When does the finite-range well (1 − r²)/r first bind in the s wave? Pointwise and averaged bounds

Take H = −∇² − g v(r) (ħ = 1, mass ½) in the continuum in three dimensions, with v(r) = (1 − r²)/r for r < 1 and v = 0 beyond. Bound states with ℓ = 0 appear at g = g₁, g₂, …. Write the radial function at zero energy as f, and bound g₁ by iterating from f₀ = 1 − r/2. Compare the start 1 − r⁴/5, and the case of ℓ = 1.

Bounds are rounded outwards (lower ones down, upper ones up), and Temple's parameter ρ is rounded down. Errors and gaps come from the printed numbers.

Let h = Gf be the bounded solution of −h″ − 2h′/r = v f on r ≤ 1 with h′(1) = −h(1), which joins on to the radial function 1/r outside. G has a positive kernel and eigenvalues 1/gⱼ, so g₁ lies between the extremes of f/Gf for any positive f (Collatz–Wielandt). Put fₙ₊₁ = Gfₙ.

v f₀ = 1/r − 1/2 − r + r²/2
f₁ = 13/24 − r/2 + r²/12 + r³/12 − r⁴/40
f₀/f₁ has its minimum 1/(13/24) = 24/13 ≈ 1.8462 at r = 0, and has its maximum (1/2)/(11/60) = 30/11 ≈ 2.7273 at r = 1. Indeed f₀ − (24/13)f₁ = r(55 − 20r − 20r² + 6r³)/130 ≥ 0.
v f₁ = 13/(24r) − 1/2 − 11r/24 + 7r²/12 − 13r³/120 − r⁴/12 + r⁵/40
f₂ = 2123/8400 − 13r/48 + r²/12 + 11r³/288 − 7r⁴/240 + 13r⁵/3600 + r⁶/504 − r⁷/2240
f₁/f₂ has its minimum (13/24)/(2123/8400) = 4550/2123 ≈ 2.1432 at r = 0, and has its maximum (11/60)/(1601/20160) = 3696/1601 ≈ 2.3086 at r = 1.
v f₂ = 2123/(8400r) − 13/48 − 1423r/8400 + 89r²/288 − 9r³/80 − 83r⁴/2400 + 157r⁵/5040 − 409r⁶/100800 − r⁷/504 + r⁸/2240
f₃ = 5771921/50803200 − 2123r/16800 + 13r²/288 + 1423r³/100800 − 89r⁴/5760 + 3r⁵/800 + 83r⁶/100800 − 157r⁷/282240 + 409r⁸/7257600 + r⁹/45360 − r¹⁰/246400
f₂/f₃ has its minimum (2123/8400)/(5771921/50803200) = 12839904/5771921 ≈ 2.2245 at r = 0, and has its maximum (1601/20160)/(140269/3991680) = 316998/140269 ≈ 2.2599 at r = 1. Then f₄ is found in the same way, but not written out.

G is symmetric, so aᵢ₊ⱼ = ∫₀¹ r² v fᵢ fⱼ dr depends only on i + j, and each aₖ/aₖ₊₁ is a Rayleigh quotient above g₁.
a₀ = 1/2 − 1/3 − 3/16 + 1/5 − 1/24 = 11/80 = 0.1375
a₁ = 13/48 − 37/144 − 5/96 + 13/80 − 1/15 − 1/240 + 1/120 − 1/720 = 29/480 ≈ 0.06041667, a₀/a₁ = 66/29 ≈ 2.275862
a₂ = 5348989/199584000 ≈ 0.02680069, a₁/a₂ = 12058200/5348989 ≈ 2.254295
a₃ ≈ 0.011909743, a₂/a₃ ≈ 2.250316
a₄ ≈ 0.0052943259, a₃/a₄ ≈ 2.249530

Temple's inequality needs a number ρ ≤ g₂. Here Tr G = ∫₀¹ r v dr = 2/3 ≈ 0.66667, so g₁ ≤ a₁/a₂ ≤ 2.255 gives g₂ ≥ 1/(2/3 − 1/2.255) ≥ 4.48. With ρ = 4.48, g₁ ≥ (ρaₖ₊₁ − aₖ)/(ρaₖ₊₂ − aₖ₊₁) if the numerator is positive, and k = 0 gives about 0.133167/0.0596504. The row for fₙ gives the extremes of fₙ₋₁/fₙ, and then Temple's lower and Rayleigh's upper bound from the unrounded moments up to a₂ₙ, each pair with its relative gap.

iterate | least ratio | greatest | gap/g₁ | Temple | Rayleigh | gap/g₁
f₁ | 1.84 | 2.73 | 40% | 2.232 | 2.2543 | 0.99%
f₂ | 2.14 | 2.309 | 7.5% | 2.24873 | 2.24953 | 0.036%
f₃ | 2.224 | 2.260 | 1.6% | 2.249304 | 2.2493376 | 0.0015%
f₄ | 2.2439 | 2.2515 | 0.34% | 2.2493280 | 2.24932946 | 0.000065%

A validated node count gives 2.249329101 < g₁ < 2.249329103, and g₂ ≈ 10.92. Measured from the middle of that interval, the last step divided the least ratio's error by 4.7 and Rayleigh's by 24. Knowing g₂ ≥ 10.9 would raise Temple's bound at f₂ to 2.2493250, and cut its error from 0.027% to 0.00018%.

Starting instead from f₀ = 1 − r⁴/5:
v f₀ = 1/r − r − r³/5 + r⁵/5
f₁ = 344/525 − r/2 + r³/12 + r⁵/150 − r⁷/280
f₀/f₁ has its minimum 1/(344/525) = 525/344 ≈ 1.5262 at r = 0, and has its maximum (4/5)/(29/120) = 96/29 ≈ 3.3103 at r = 1. Indeed f₀ − (525/344)f₁ = r(10500 − 1750r² − 2752r³ − 140r⁴ + 75r⁶)/13760 ≥ 0.
v f₁ = 344/(525r) − 1/2 − 344r/525 + 7r²/12 − 23r⁴/300 − 43r⁶/4200 + r⁸/280
f₂ = 1531/4800 − 172r/525 + r²/12 + 86r³/1575 − 7r⁴/240 + 23r⁶/12600 + 43r⁸/302400 − r¹⁰/30800
f₁/f₂ has its minimum (344/525)/(1531/4800) = 22016/10717 ≈ 2.0543 at r = 0, and has its maximum (29/120)/(4243/41580) = 20097/8486 ≈ 2.3683 at r = 1.
a₀ = 1/2 − 1/4 − 1/15 + 1/20 + 1/250 − 1/300 = 117/500 = 0.234
a₁ = 47978/482625 ≈ 0.09941052, a₀/a₁ = 451737/191912 ≈ 2.353876
a₂ ≈ 0.04383153, a₁/a₂ ≈ 2.268014
So a₁/a₂ gives g₁ ≤ 2.269, an error of 0.87% instead of 0.22%, and f₁/f₂ lies between 2.05 and 2.37, a gap of 14% instead of 7.5%.

For ℓ = 1, the radial function is r f, −h″ − 4h′/r = v f with h′(1) = −3h(1), and aᵢ₊ⱼ = ∫₀¹ r⁴ v fᵢ fⱼ dr. From f₀ = 1 − 3r/4:
v f₀ = 1/r − 3/4 − r + 3r²/4
f₁ = 23/144 − r/4 + 3r²/40 + r³/18 − 3r⁴/112
f₀/f₁ has its minimum 1/(23/144) = 144/23 ≈ 6.2609 at r = 0, and has its maximum (1/4)/(17/1260) = 315/17 ≈ 18.529 at r = 1.
v f₁ = 23/(144r) − 1/4 − 61r/720 + 11r²/36 − 57r³/560 − r⁴/18 + 3r⁵/112
f₂ = 10069/529200 − 23r/576 + r²/40 + 61r³/12960 − 11r⁴/1008 + 57r⁵/22400 + r⁶/972 − 3r⁷/7840
f₁/f₂ has its minimum (23/144)/(10069/529200) = 84525/10069 ≈ 8.3946 at r = 0, and has its maximum (17/1260)/(1177/1088640) = 14688/1177 ≈ 12.479 at r = 1.
a₀ = 1/4 − 3/10 − 7/96 + 3/14 − 9/128 = 283/13440 ≈ 0.02105655
a₁ = 3571/1995840 ≈ 0.001789222, a₀/a₁ = 84051/7142 ≈ 11.76855
a₂ ≈ 0.00016036091, a₁/a₂ ≈ 11.15747
a₃ ≈ 0.000014640131, a₂/a₃ ≈ 10.95352
a₄ ≈ 1.3459165×10⁻⁶, a₃/a₄ ≈ 10.87744
Tr G² = 7/648 ≈ 0.010802 and g₁ ≤ a₁/a₂ ≤ 11.16 allow ρ = 18.9. Temple's quotient at f₂ is about 0.000116338/0.0000107977, so the moments give 10.774 ≤ g₁ ≤ 10.878, while f₁/f₂ lies between 8.3 and 12.5. These gaps are 0.96% and 39% of the node count's g₁ ≈ 10.83.